Bounds on the magnetization curve of the spin-1/2 Heisenberg antiferromagnet on the bond-decorated Union Jack lattice, J = (1, 1, 1)

Spins 1/2 sit on the infinite Union Jack lattice with an extra site on every bond. Its 2D cell has eight sites (A, B, C1, C2, D1 to D4), and C1(−1,0) is C1 shifted by (−1,0) cells. Each cell's twelve bonds form three symmetry classes:
class 1, J₁ = 1: A–C1, A–C1(−1,0), A–C2, A–C2(0,1) (making a connected net)
class 2, J₂ = 1: A–D1, A–D2, A–D3, A–D4(−1,−1) (making four-arm stars)
class 3, J₃ = 1: B–D1, B–D2(0,1), B–D3(1,0), B–D4 (making four-arm stars)
H = Σ J Sᵢ·Sⱼ − h Σ Sᶻᵢ counts each bond once, with ħ = 1. Bound the ground-state energy per site e at every h ≥ 0, and the field h* at which all spins become polarized.

Decimal bounds and ranges are rounded outwards (lower ends down, upper ends up). Gaps come from the rounded bounds.

Let c₁, c₂, c₃ be the mean of ⟨S·S⟩ over each class, and m that of ⟨Sᶻ⟩, which by site letter is m = (1/8)m(A) + (1/8)m(B) + (1/4)m(C) + (1/2)m(D). Then e = (1/2)c₁ + (1/2)c₂ + (1/2)c₃ − hm. A piece with total spin T has Tᶻ ≤ T, so any rising line under its levels, plotted against T, is an operator inequality in Tᶻ. Averaged over the piece's symmetry copies, it holds for these means in any state. S₁, S₂, … are a piece's spins as listed, and a sum of spins shares its letter with its quantum number.

The bond A–C1 has levels −3/4, 1/4 at T = 0, 1, so c₁ ≥ max[−3/4, m(A) + m(C) − 3/4].
The bond A–D1 likewise gives c₂ ≥ max[−3/4, m(A) + m(D) − 3/4].
The bond B–D1 likewise gives c₃ ≥ max[−3/4, m(B) + m(D) − 3/4].
(a) On the eight-arm star {A, C1, C2, D1, D2, D3, C1(−1,0), C2(0,1), D4(−1,−1)}, K = S₂+…+S₉ and T = S₁+K give S₁·K = (1/2)T(T+1) − (1/2)K(K+1) − 3/8. Its lowest level for each T is −1, −3/2, −2, −5/2, 2 at T = 1/2, 3/2, 5/2, 7/2, 9/2, and Tᶻ averages to m(A) + 4m(C) + 4m(D). So
  4c₁ + 4c₂ ≥ max[−5/2, (9/2)m(A) + 18m(C) + 18m(D) − 73/4].
(b) On the four-arm star {B, D1, D4, D2(0,1), D3(1,0)}, K = S₂+S₃+S₄+S₅ and T = S₁+K give S₁·K = (1/2)T(T+1) − (1/2)K(K+1) − 3/8. Its lowest level for each T is −1, −3/2, 1 at T = 1/2, 3/2, 5/2, and Tᶻ averages to m(B) + 4m(D). So
  4c₃ ≥ max[−3/2, (5/2)m(B) + 10m(D) − 21/4].
(c) On the three-arm star {A, C1, D1, D2}, K = S₂+S₃+S₄ and T = S₁+K give S₁·K = (1/2)T(T+1) − (1/2)K(K+1) − 3/8. Its lowest level for each T is −3/4, −5/4, 3/4 at T = 0, 1, 2, and Tᶻ averages to m(A) + m(C) + 2m(D). So
  c₁ + 2c₂ ≥ max[−5/4, 2m(A) + 2m(C) + 4m(D) − 13/4].
(d) The four-arm star {A, C1, C2, C1(−1,0), C2(0,1)} has the levels of (b), and Tᶻ averages to m(A) + 4m(C). So
  4c₁ ≥ max[−3/2, (5/2)m(A) + 10m(C) − 21/4].

Minimizing e under these, with c₁ ≤ 1/4, c₂ ≤ 1/4, c₃ ≤ 1/4, |m(A)| ≤ 1/2, |m(B)| ≤ 1/2, |m(C)| ≤ 1/2 and |m(D)| ≤ 1/2, gives a broken line:
h | optimal c₁, c₂, c₃ | optimal m(A), m(B), m(C), m(D) | e ≥
0 to 105/34 | −1/6, −11/24, −3/8 | −1/6, 0, 1/2, 3/8 | −1/2 − (7/24)h
105/34 to 120/37 | −3/13, −41/104, −1/26 | −7/26, 7/26, 1/2, 23/52 | −69/208 − (9/26)h
120/37 to 36/7 | −3/8, −1/4, 1/4 | −1/4, 1/2, 7/16, 1/2 | −3/16 − (25/64)h
above 36/7 | 1/4, 1/4, 1/4 | 1/2, 1/2, 1/2, 1/2 | 3/8 − (1/2)h
As e is concave in h, and its slope is at least −1/2, only the corners need proof, each by a positive combination of the inequalities:
  h = 0: e = (1/2)(c₁ + c₂) + (1/2)c₃ ≥ −5/16 − 3/16 = −1/2
  h = 105/34: e = (15/136)(−m(C)) + (10/51)(c₃ − m(B) − m(D)) + (7/34)(c₁ + c₂) + (31/816)(8c₃ − 5m(B) − 20m(D)) + (5/34)(c₁ + 2c₂ − 2m(A) − 2m(C) − 4m(D)) + (5/272)(8c₁ − 5m(A) − 20m(C)) ≥ −15/272 − 5/34 − 35/272 − 217/544 − 65/136 − 105/544 = −381/272
  h = 120/37: e = (55/222)(c₃ − m(B) − m(D)) + (41/222)(c₁ + c₂) + (5/888)(8c₁ + 8c₂ − 9m(A) − 36m(C) − 36m(D)) + (7/222)(8c₃ − 5m(B) − 20m(D)) + (5/37)(c₁ + 2c₂ − 2m(A) − 2m(C) − 4m(D)) + (5/296)(8c₁ − 5m(A) − 20m(C)) ≥ −55/296 − 205/1776 − 365/1776 − 49/148 − 65/148 − 105/592 = −861/592
  h = 36/7: e = (1/7)(−m(B)) + (25/28)(−m(D)) + (1/2)(c₃ − m(B) − m(D)) + (1/112)(8c₁ + 8c₂ − 9m(A) − 36m(C) − 36m(D)) + (3/14)(c₁ + 2c₂ − 2m(A) − 2m(C) − 4m(D)) + (3/112)(8c₁ − 5m(A) − 20m(C)) ≥ −1/14 − 25/56 − 3/8 − 73/224 − 39/56 − 9/32 = −123/56

Trial states give upper bounds. In the cone state the spins have azimuth 0° at A, 0° at B, 180° at C1, 180° at C2, 180° at D1, 180° at D2, 180° at D3, 180° at D4 in every cell, and one polar angle θ. So e ≤ −(3/8) sin²θ + (3/8) cos²θ − (1/2)h cos θ, which is least at cos θ = (1/3)h, up to 1.
State 1 has A and B down and the rest up: c₁ = −1/4, c₂ = −1/4, c₃ = −1/4 and m = 1/4, so e ≤ −3/8 − (1/4)h.
State 2 has A down and the rest up: c₁ = −1/4, c₂ = −1/4, c₃ = 1/4 and m = 3/8, so e ≤ −1/8 − (3/8)h.
State 3 has all spins up: c₁ = 1/4, c₂ = 1/4, c₃ = 1/4 and m = 1/2, so e ≤ 3/8 − (1/2)h.

The pieces are added one at a time below. Gaps are relative to 0.375, the size of the trial energy at h = 0. The last column is what the inequalities allow once e is at most the trial energy, before that is rounded.
h | e ≥ from bonds | with (a) | with (b) | with (c) | with (d) | e ≤ | gap | m over its saturated value
0 | −1.125 | −0.688 | −0.500 | −0.500 | −0.500 | −0.375 (state 1) | 33% | ≤ 0.67
1 | −1.375 | −0.969 | −0.813 | −0.803 | −0.792 | −0.625 (state 1) | 45% | 0.25 to 0.74
2 | −1.625 | −1.250 | −1.125 | −1.105 | −1.084 | −0.875 (state 2) | 56% | 0.37 to 0.85
3 | −1.875 | −1.532 | −1.438 | −1.407 | −1.375 | −1.250 (state 2) | 33% | 0.50 to 0.89
4 | −2.125 | −1.813 | −1.813 | −1.771 | −1.750 | −1.625 (state 3) | 33% | 0.56 to 1.00
5 | −2.500 | −2.219 | −2.219 | −2.167 | −2.141 | −2.125 (state 3) | 4.3% | 0.76 to 1.00

Above h = 36/7 the lower bound equals the polarized state's energy, so h* ≤ 36/7. The cone is lower than that state up to h = 3. Small tilts εu, with u = 7, 1, −2, −2, −1, −1, −1, −1 on A, B, C1, C2, D1, D2, D3, D4, do better. As Σ(uᵢ − uⱼ)² is 324, 256 and 16 by class, they change a cell's energy by ε²/2 times hΣSᵢuᵢ² − ΣJSᵢSⱼ(uᵢ − uⱼ)² = 31h − 149, which is negative for h < 149/31. So 4.806 ≤ h* ≤ 5.143.